A lower bound worked in full for H₂NSH, (4e, 4o)

The model geometry is Cs, with these bond lengths in Å: N–S 1.70; N–H1, N–H2 1.01; S–H3 1.35. Angles: H1–N–S 113°, H3–S–N 98°. Dihedral: H1–N–S–H3 116°. H is the Coulomb Hamiltonian of 4 electrons in the 4 natural orbitals of a ¹A′ CASSCF/cc-pVDZ solution, with 11 inner orbitals (9 a′, 2 a″) kept full.

Orbitals (Cs labels; main atomic weights):
1 (a′): σ(N–H); N 2p 47%, H1/H2 1s 33%
2 (a″): σ(N–H); N 2p 60%, H1/H2 1s 39%
3 (a′): σ*(N–H); H1/H2 1s 53%, N 2s 21%, non-valence 11%
4 (a″): σ*(N–H); H1/H2 1s 58%, N 2p 35%

With E_pq = Σ_σ a†_pσ a_qσ, and leaving out the constant energy of the nuclei and inner orbitals, H = Σ h_pq E_pq + ½ Σ (pq|rs)(E_pq E_rs − δ_qr E_ps). The integrals below, rounded to whole millihartrees (mEh), define this finite model, whose lower bounds say nothing about the continuum. Those not related to them by permutation symmetry are zero.
h₁₁ = −2571, h₂₂ = −2307, h₃₃ = −1493, h₄₄ = −1414, h₁₃ = −348, h₂₄ = 284
(11|11) = 685, (22|22) = 598, (33|33) = 660, (44|44) = 651, (11|22) = 590, (11|33) = 650, (11|44) = 594, (22|33) = 576, (22|44) = 601, (33|44) = 607
(12|12) = 121, (13|13) = 152, (14|14) = 47, (23|23) = 64, (24|24) = 145, (34|34) = 126
(11|13) = 141, (11|24) = −88, (12|14) = 16, (12|23) = −38, (12|34) = −113, (13|22) = 83, (13|24) = −116, (13|33) = 134, (13|44) = 106, (14|23) = −53, (14|34) = −26, (22|24) = −94, (23|34) = 48, (24|33) = −78, (24|44) = −124

Enclose its lowest singlet energy E by a trial state and a certificate short enough to check.

Energy bounds are rounded outwards (lower ones down, upper ones up), and floors on eigenvalues and the certificate's constant are rounded down. Gaps come from the printed energies.

The determinant Φ with occupations |2200⟩ has E₀ = 2h₁₁ + 2h₂₂ + (11|11) + (22|22) + 4(11|22) − 2(12|12) = −6355. These orthogonal functions have its spin:
E₃₁E₄₂Φ, with squared norm 4 and coupling to Φ 4(13|24) − 2(14|23) = −358
E₃₁²Φ/2, with coupling to Φ (13|13) = 152, lies −2h₁₁ + 2h₃₃ − (11|11) + (33|33) − 4(11|22) + 4(22|33) + 2(12|12) − 2(23|23) = 2189 above it
E₄₂²Φ/2, with coupling to Φ (24|24) = 145
E₃₂²Φ/2, with coupling to Φ (23|23) = 64
E₄₁²Φ/2, with coupling to Φ (14|14) = 47
On Φ and these, H − E₀ has the lower triangle [0; −358, 9224; 152, −238, 2189; 145, −238, 0, 2003; 64, 332, 121, 126, 1868; 47, 332, 126, 121, 0, 2276]. The coefficients 1, 0.04, −0.06, −0.06, −0.03, −0.02 give E ≤ −6355 − 35.12/1.0149 ≤ −6389.60. Full CI, which is numerically exact, gives E ≤ −6396.257, so the correlation energy E₀ − E is 41.257 mEh.

On 4 electrons, H is a sum over pairs of K = (h + h′)/3 + v, where h and h′ act on the pair's two electrons and v is their repulsion. A singlet has on average 3 singlet and 3 triplet pairs. Each costs at least K's lowest eigenvalue for its spin (the D condition). The normalized pair 11 has 2×(−2571)/3 + 685 = −1029.0, and 12 has (−2571 − 2307)/3 + 590 ± 121. Here are K's blocks, as rounded lower triangles, each with a floor on its eigenvalues that was proved by exact elimination.
Singlet 11, 13, 22, 24, 33, 44: [−1029.0; 35.4, −552.7; 121.0, −53.7, −940.0; 22.6, −166.0, 0.9, −494.3; 152.0, 25.5, 64.0, 67.9, −335.3; 47.0, −36.8, 145.0, −41.5, 126.0, −291.7] ≥ −1133.4
Singlet 12, 14, 23, 34: [−915.0; 22.7, −687.3; −71.0, −229.0, −626.7; −169.0, −36.0, 64.7, −236.0] ≥ −967.8
Triplet 12, 14, 23, 34: [−1157.0; −9.3, −781.3; −5.0, 3.0, −754.7; −63.0, 16.0, 31.3, −488.0] ≥ −1163.1
Triplet 13, 24: [−856.7; −60.0, −784.3] ≥ −890.6
So E ≥ −3×1133.4 − 3×1163.1 = −6889.5, a gap of 1196% of the correlation energy.

Holes give the Q condition. The full shell has the Fock elements F₁₁ = −2571 + 685 + 2×590 − 121 + 2×650 − 152 + 2×594 − 47 = 1462, F₂₂ = −2307 + 598 + 2×590 − 121 + 2×576 − 64 + 2×601 − 145 = 1495, F₃₃ = −1493 + 660 + 2×650 − 152 + 2×576 − 64 + 2×607 − 126 = 2491, F₄₄ = −1414 + 651 + 2×594 − 47 + 2×601 − 145 + 2×607 − 126 = 2523, F₁₃ = 369 and F₂₄ = −330, and the energy tr(h + F) = 186. Its 4 holes have −F for h and the same repulsion, and form 3 singlet and 3 triplet pairs.
Singlet 11, 13, 22, 24, 33, 44: [−289.7; 25.5, −515.7; 121.0, −53.7, −398.7; 22.6, −166.0, 22.6, −593.3; 152.0, 15.6, 64.0, 67.9, −1000.7; 47.0, −36.8, 145.0, −19.8, 126.0, −1031.0] ≥ −1165.4
Singlet 12, 14, 23, 34: [−274.7; 38.0, −687.3; −78.0, −229.0, −688.7; −169.0, −43.0, 80.0, −938.3] ≥ −992.3
Triplet 12, 14, 23, 34: [−516.7; 6.0, −781.3; 2.0, 3.0, −816.7; −63.0, 9.0, 16.0, −1190.3] ≥ −1197.1
Triplet 13, 24: [−819.7; −60.0, −883.3] ≥ −919.5
So E ≥ 186 − 3×1165.4 − 3×1197.1 = −6901.5, a gap of 1225%.

Subtracting squares first does better. Let γ_pq = ⟨E_pq⟩ and Γ_pq,rs = Σ_στ ⟨a†_pσ a†_qτ a_sτ a_rσ⟩ = Γ_qp,sr = Γ_rs,pq in a real state, so that ⟨H⟩ = Σ h_pq γ_pq + ½ Σ (pr|qs) Γ_pq,rs. ‖B‖² is ⟨B†B⟩ summed over any spin components, P†_pq = a†_p↑a†_q↓ + a†_q↑a†_p↓ (one term if p = q), and σ_pq = a†_p σ a_q with Pauli's matrices.
s₁ = ‖P†₁₂ − 0.29P†₂₃ − 0.09P†₃₄‖² = 2.1844 − γ₁₁ − 1.0841γ₂₂ − 0.0922γ₃₃ − 0.0081γ₄₄ + 0.58γ₁₃ − 0.0522γ₂₄ + Γ₁₂,₁₂ + Γ₁₂,₂₁ + 0.0841Γ₂₃,₂₃ + 0.0841Γ₂₃,₃₂ + 0.0081Γ₃₄,₃₄ + 0.0081Γ₃₄,₄₃ − 0.58Γ₁₂,₂₃ − 0.58Γ₁₂,₃₂ − 0.18Γ₁₂,₃₄ − 0.18Γ₁₂,₄₃ + 0.0522Γ₂₃,₃₄ + 0.0522Γ₂₃,₄₃
s₂ = ‖P†₁₁ + 0.87P†₂₂ + 0.1P†₃₃ + 0.08P†₄₄‖² = 1.7733 − γ₁₁ − 0.7569γ₂₂ − 0.01γ₃₃ − 0.0064γ₄₄ + 0.5Γ₁₁,₁₁ + 0.37845Γ₂₂,₂₂ + 0.005Γ₃₃,₃₃ + 0.0032Γ₄₄,₄₄ + 0.87Γ₁₁,₂₂ + 0.1Γ₁₁,₃₃ + 0.08Γ₁₁,₄₄ + 0.087Γ₂₂,₃₃ + 0.0696Γ₂₂,₄₄ + 0.008Γ₃₃,₄₄
s₃ = ‖E₁₂ − 0.97E₃₄ + 0.18E₁₄ − 0.01E₂₁‖² = 0.0001γ₁₁ + γ₂₂ + 0.9733γ₄₄ + 0.36γ₂₄ + 1.0001Γ₁₂,₂₁ + 0.0324Γ₁₄,₄₁ + 0.9409Γ₃₄,₄₃ − 0.02Γ₁₁,₂₂ − 0.0036Γ₁₁,₂₄ + 0.36Γ₁₂,₄₁ + 0.0194Γ₁₃,₂₄ − 1.94Γ₁₄,₂₃ − 0.3492Γ₁₄,₄₃
s₄ = ‖E₁₃ − 0.97E₂₄ − 0.15E₄₂ + 0.14E₃₁‖² = 0.0196γ₁₁ + 0.0225γ₂₂ + γ₃₃ + 0.9409γ₄₄ + 1.0196Γ₁₃,₃₁ + 0.9634Γ₂₄,₄₂ + 0.28Γ₁₁,₃₃ − 0.5716Γ₁₂,₃₄ − 1.982Γ₁₄,₃₂ + 0.291Γ₂₂,₄₄
s₅ = ‖P†₁₃ − 0.67P†₂₂ − 0.49P†₂₄‖² = 2.9291 − γ₁₁ − 0.689γ₂₂ − γ₃₃ − 0.2401γ₄₄ − 0.6566γ₂₄ + Γ₁₃,₁₃ + Γ₁₃,₃₁ + 0.22445Γ₂₂,₂₂ + 0.2401Γ₂₄,₂₄ + 0.2401Γ₂₄,₄₂ − 1.34Γ₁₃,₂₂ − 0.98Γ₁₃,₂₄ − 0.98Γ₁₃,₄₂ + 0.6566Γ₂₂,₂₄
s₆ = ‖E₁₄ + 0.35E₂₁ − 0.22E₁₂ − 0.05E₃₄‖² = 0.1225γ₁₁ + 0.0484γ₂₂ + 1.0025γ₄₄ − 0.44γ₂₄ + 0.1709Γ₁₂,₂₁ + Γ₁₄,₄₁ + 0.0025Γ₃₄,₄₃ − 0.154Γ₁₁,₂₂ + 0.7Γ₁₁,₂₄ − 0.44Γ₁₂,₄₁ − 0.035Γ₁₃,₂₄ + 0.022Γ₁₄,₂₃ − 0.1Γ₁₄,₄₃
s₇ = ‖σ₂₁ + 0.92σ₁₂ − 0.78σ₄₃ − 0.65σ₃₄‖² = 3γ₁₁ + 2.5392γ₂₂ + 1.8252γ₃₃ + 1.2675γ₄₄ − 3.6928Γ₁₂,₁₂ − 1.8464Γ₁₂,₂₁ − 2.0618Γ₃₄,₃₄ − 1.0309Γ₃₄,₄₃ − 5.52Γ₁₁,₂₂ + 2.7352Γ₁₃,₂₄ + 5.4704Γ₁₃,₄₂ + 2.756Γ₁₄,₂₃ + 5.512Γ₁₄,₃₂ − 3.042Γ₃₃,₄₄
s₈ = ‖E₂₄ + 0.93E₁₃ + 0.18E₁₁ − 0.18E₂₂‖² = 0.0324γ₁₁ + 0.0324γ₂₂ + 0.8649γ₃₃ + γ₄₄ + 0.3348γ₁₃ − 0.36γ₂₄ + 0.0324Γ₁₁,₁₁ − 0.0648Γ₁₂,₁₂ + 0.8649Γ₁₃,₃₁ + 0.0324Γ₂₂,₂₂ + Γ₂₄,₄₂ + 0.3348Γ₁₁,₁₃ + 0.36Γ₁₂,₁₄ − 0.3348Γ₁₂,₃₂ + 1.86Γ₁₄,₃₂ − 0.36Γ₂₂,₂₄
s₉ = ‖σ₂₄ − 0.98σ₁₃ − 0.12σ₄₂ + 0.11σ₃₁‖² = 0.0363γ₁₁ + 0.0432γ₂₂ + 2.8812γ₃₃ + 3γ₄₄ − 1.945Γ₁₃,₁₃ − 0.9725Γ₁₃,₃₁ − 2.0288Γ₂₄,₂₄ − 1.0144Γ₂₄,₄₂ + 0.6468Γ₁₁,₃₃ − 0.4552Γ₁₂,₃₄ − 0.9104Γ₁₂,₄₃ + 3.9728Γ₁₄,₂₃ + 1.9864Γ₁₄,₃₂ + 0.72Γ₂₂,₄₄
s₁₀ = ‖E₂₃ − 0.87E₁₄ + 0.05E₃₂ − 0.03E₄₁‖² = 0.0009γ₁₁ + 0.0025γ₂₂ + γ₃₃ + 0.7569γ₄₄ + 0.7578Γ₁₄,₄₁ + 1.0025Γ₂₃,₃₂ + 0.0522Γ₁₁,₄₄ − 0.147Γ₁₂,₄₃ − 1.743Γ₁₃,₄₂ + 0.1Γ₂₂,₃₃

In ⟨H⟩ − 120.4s₁ − 234.6s₂ − 126s₃ − 296.3s₄ − 54.9s₅ − 36s₆ − 14s₇ − 61s₈ − 28s₉ − 212s₁₀, these coefficients change:
constant: −2.1844×120.4 − 1.7733×234.6 − 2.9291×54.9 ≥ −839.83
γ₁₁: −2571 + 120.4 + 234.6 − 0.0001×126 − 0.0196×296.3 + 54.9 − 0.1225×36 − 3×14 − 0.0324×61 − 0.0363×28 − 0.0009×212 ≈ −2216.51
γ₂₂: −2307 + 1.0841×120.4 + 0.7569×234.6 − 126 − 0.0225×296.3 + 0.689×54.9 − 0.0484×36 − 2.5392×14 − 0.0324×61 − 0.0432×28 − 0.0025×212 ≈ −2134.75
γ₃₃: −1493 + 0.0922×120.4 + 0.01×234.6 − 296.3 + 54.9 − 1.8252×14 − 0.8649×61 − 2.8812×28 − 212 ≈ −2091.94
γ₄₄: −1414 + 0.0081×120.4 + 0.0064×234.6 − 0.9733×126 − 0.9409×296.3 + 0.2401×54.9 − 1.0025×36 − 1.2675×14 − 61 − 3×28 − 0.7569×212 ≈ −2159.06
γ₁₃: −696 − 0.58×120.4 − 0.3348×61 ≈ −786.25
γ₂₄: 568 + 0.0522×120.4 − 0.36×126 + 0.6566×54.9 + 0.44×36 + 0.36×61 ≈ 602.77
Γ₁₁,₁₁: 342.5 − 0.5×234.6 − 0.0324×61 ≈ 223.22
Γ₁₂,₁₂: 590 − 120.4 + 3.6928×14 + 0.0648×61 ≈ 525.25
Γ₁₂,₂₁: 121 − 120.4 − 1.0001×126 − 0.1709×36 + 1.8464×14 ≈ −105.72
Γ₁₃,₁₃: 650 − 54.9 + 1.945×28 = 649.56
Γ₁₃,₃₁: 152 − 1.0196×296.3 − 54.9 − 0.8649×61 + 0.9725×28 ≈ −230.54
Γ₁₄,₄₁: 47 − 0.0324×126 − 36 − 0.7578×212 ≈ −153.74
Γ₂₂,₂₂: 299 − 0.37845×234.6 − 0.22445×54.9 − 0.0324×61 ≈ 195.92
Γ₂₃,₂₃: 576 − 0.0841×120.4 ≈ 565.87
Γ₂₃,₃₂: 64 − 0.0841×120.4 − 1.0025×212 ≈ −158.66
Γ₂₄,₂₄: 601 − 0.2401×54.9 + 2.0288×28 ≈ 644.62
Γ₂₄,₄₂: 145 − 0.9634×296.3 − 0.2401×54.9 − 61 + 1.0144×28 ≈ −186.23
Γ₃₃,₃₃: 330 − 0.005×234.6 ≈ 328.83
Γ₃₄,₃₄: 607 − 0.0081×120.4 + 2.0618×14 ≈ 634.89
Γ₃₄,₄₃: 126 − 0.0081×120.4 − 0.9409×126 − 0.0025×36 + 1.0309×14 ≈ 20.81
Γ₄₄,₄₄: 325.5 − 0.0032×234.6 ≈ 324.75
Γ₁₁,₁₃: 282 − 0.3348×61 ≈ 261.58
Γ₁₁,₂₂: 121 − 0.87×234.6 + 0.02×126 + 0.154×36 + 5.52×14 ≈ 2.24
Γ₁₁,₂₄: 32 + 0.0036×126 − 0.7×36 ≈ 7.25
Γ₁₁,₃₃: 152 − 0.1×234.6 − 0.28×296.3 − 0.6468×28 ≈ 27.47
Γ₁₁,₄₄: 47 − 0.08×234.6 − 0.0522×212 ≈ 17.17
Γ₁₂,₁₄: −176 − 0.36×61 = −197.96
Γ₁₂,₂₃: −76 + 0.58×120.4 ≈ −6.17
Γ₁₂,₃₂: 166 + 0.58×120.4 + 0.3348×61 ≈ 256.25
Γ₁₂,₃₄: −232 + 0.18×120.4 + 0.5716×296.3 + 0.4552×28 ≈ −28.22
Γ₁₂,₄₁: 32 − 0.36×126 + 0.44×36 = 2.48
Γ₁₂,₄₃: −106 + 0.18×120.4 + 0.9104×28 + 0.147×212 ≈ −27.67
Γ₁₃,₂₂: −76 + 1.34×54.9 ≈ −2.43
Γ₁₃,₂₄: −226 − 0.0194×126 + 0.98×54.9 + 0.035×36 − 2.7352×14 ≈ −211.68
Γ₁₃,₄₂: −106 + 0.98×54.9 − 5.4704×14 + 1.743×212 ≈ 240.73
Γ₁₄,₂₃: −226 + 1.94×126 − 0.022×36 − 2.756×14 − 3.9728×28 ≈ −132.17
Γ₁₄,₃₂: −232 + 1.982×296.3 − 5.512×14 − 1.86×61 − 1.9864×28 ≈ 109.02
Γ₁₄,₄₃: −52 + 0.3492×126 + 0.1×36 ≈ −4.4
Γ₂₂,₂₄: −188 − 0.6566×54.9 + 0.36×61 ≈ −202.09
Γ₂₂,₃₃: 64 − 0.087×234.6 − 0.1×212 ≈ 22.39
Γ₂₂,₄₄: 145 − 0.0696×234.6 − 0.291×296.3 − 0.72×28 ≈ 22.29
Γ₂₃,₃₄: 96 − 0.0522×120.4 ≈ 89.72
Γ₂₃,₄₃: −156 − 0.0522×120.4 ≈ −162.28
Γ₃₃,₄₄: 126 − 0.008×234.6 + 3.042×14 ≈ 166.71
Sharing each, unrounded, among its equal moments gives new integrals, and a new K.
Singlet 11, 13, 22, 24, 33, 44: [−1031.23; −0.36, −1017.13; 2.24, −1.72, −1031.34; 5.13, 14.53, −0.82, −972.88; 27.47, 4.18, 22.39, 67.88, −736.97; 17.17, −36.77, 22.29, −33.29, 166.71, −789.88] ≥ −1033.85
Singlet 12, 14, 23, 34: [−1030.89; 2.72, −1018.26; −6.00, −11.58, −1001.68; −27.95, −27.24, 64.18, −761.30] ≥ −1033.78
Triplet 12, 14, 23, 34: [−819.45; 0.24, −710.79; −0.17, −120.60, −684.37; −0.27, −22.84, 25.54, −802.92] ≥ −819.47
Triplet 13, 24: [−556.05; −226.20, −600.41] ≥ −805.53
So E ≥ −839.83 − 3×1033.85 − 3×819.47 = −6399.79, a gap of 8.6%, and with the short trial state −6399.79 ≤ E ≤ −6389.60.

What each square buys, with the weights optimized afresh each time:
square | E ≥ with those up to it | E ≥ with all but it
s₁ | −6705 | −6458.8
s₂ | −6575.7 | −6639
s₃ | −6487.8 | −6452.0
s₄ | −6451.5 | −6469.0
s₅ | −6439.0 | −6418.7
s₆ | −6432.7 | −6409.7
s₇ | −6421.3 | −6417.8
s₈ | −6413.3 | −6417.6
s₉ | −6407.7 | −6408.1
s₁₀ | −6399.6 | −6407.7

A semidefinite program over all squares of aa, a†a† and a†a (DQG) certifies −6397.337 (a gap of 2.6%, in 0.03 s). Adding T1 and T2′, the sums of two squares of cubic operators whose three-electron terms cancel, gives −6396.272 (a gap of 0.036%, in 0.07 s).